The hyperfine ground state of a manganese ion with 23 nuclei

A spin 2, S₁, has H = Σ A S₁·I (model values, MHz) with 1 × ⁵⁵Mn (I = 5/2, A = 12), 6 × ³⁵Cl (I = 3/2, A = 6), 12 × ¹H (I = 1/2, A = 5) and 4 × ³⁵Cl (I = 3/2, A = −4). Bound the lowest energy E₀.

Bounds are rounded outwards (lower ones down, upper ones up), term by term in the sums for δ. Errors come from the printed bounds.

E₀ is at least the sum of the minima of H's parts, and for spins a ≤ b a dot product lies between −a(b+1) and ab. Nucleus by nucleus, E₀ ≥ −12×2×(5/2 + 1) − 6×6×(3/2)×(2 + 1) − 12×5×(1/2)×(2 + 1) − 4×4×2×(3/2) = −384.

Call the groups' total spins S₂ to S₅. A star of bonds has no sign problem, so by Perron–Frobenius the ground state has each at its largest size, K = 5/2 for S₂, 6×3/2 = 9 for S₃, 12×1/2 = 6 for S₄ and 4×3/2 = 6 for S₅. Lieb–Mattis gives its total spin, S = |5/2 + 9 + 6 − 6 − 2| = 19/2. The collinear state gives E₀ ≤ −2×(12×5/2 + 6×9 + 5×6 + 4×6) = −276, and group by group E₀ ≥ −12×2×(5/2 + 1) − 6×2×(9 + 1) − 5×2×(6 + 1) − 4×2×6 = −322.

Slice the couplings into nested layers, each with one coupling to a sum of spins S(…):
  6 S₁·S₂ ≥ −6×2×(5/2 + 1) = −42
  S₁·S(2,3) ≥ −1×2×(23/2 + 1) = −25
  5 S₁·S(2,3,4) ≥ −5×2×(35/2 + 1) = −185
  −4 S₁·S₅ ≥ −4×2×6 = −48
So E₀ ≥ −300.

The negative couplings give at least −48, and the positive ones can be treated better. Split S₁ into 4 spins 1/2, and minimize each alone. For spin 1/2 and A > 0 the ground state has every group up and the central spin down, mixed with single flip-flops. Its energy is −ΣAK/2 − δ, where the secular equation reads δ = Σ A²K/(2ΣAK + 2δ − A). Here 2ΣAK = 228 and A²K = 12²×5/2 = 360, 6²×9 = 324, 5²×6 = 150. The right side falls with δ, so upper and lower bounds alternate, starting from half the largest A:
  δ ≤ 6 gives δ ≥ 360/228 + 324/234 + 150/235 ≥ 1.578 + 1.384 + 0.638 = 3.6
  δ ≥ 3.6 gives δ ≤ 360/223.2 + 324/229.2 + 150/230.2 ≤ 1.613 + 1.414 + 0.652 = 3.679
  δ ≤ 3.679 gives δ ≥ 360/223.358 + 324/229.358 + 150/230.358 ≥ 1.6117 + 1.4126 + 0.6511 = 3.6754
  δ ≥ 3.6754 gives δ ≤ 360/223.3508 + 324/229.3508 + 150/230.3508 ≤ 1.6119 + 1.4127 + 0.6512 = 3.6758
So E₀ ≥ −48 − 4×(228/4 + 3.6758) = −290.7032.

From above, couple spins of sizes a and b to c (a ⊗ b → c), step by step. In a coupled state Sᵢ acts as gᵢS(X) (projection theorem), with g = 1 at first. Joining X to Y adds the energy G times the product S(X)·S(Y), where G = Σ A gᵢgⱼ over the bonds between them:
  Align S(1,5) to 8: g = 1/4 for spin 2 and 3/4 for spin 6, inner bonds −4×12 = −48.
  Align S(2,3,4) to 35/2: g = 1/7 for spin 5/2, 12/35 for spin 6 and 18/35 for spin 9.
  S(1,5) with S(2,3,4), 8 ⊗ 35/2 → 19/2: product (99.75 − 72 − 323.75)/2 = −148, G = 12×(1/7)×(1/4) + 6×(1/4)×(18/35) + 5×(1/4)×(12/35) = 57/35, energy −8436/35.
So E₀ ≤ −48 − 8436/35 = −10116/35, with S = 19/2.

Diagonalizing 2535 states certifies −290.25 ≤ E₀ ≤ −290.24 MHz. Measured from the upper end, and relative to the 14.24 that it gains below the collinear state, the errors are 658% for nuclei, 223% for groups, 69% for layers, 3.3% for δ and 8.5% for the coupled state. At total Sᶻ = 19/2, ⟨Sᶻ⟩ ≈ −1.798 for S₁, 2.339 for S₂, 8.614 for S₃, 5.771 for S₄ and −5.426 for S₅.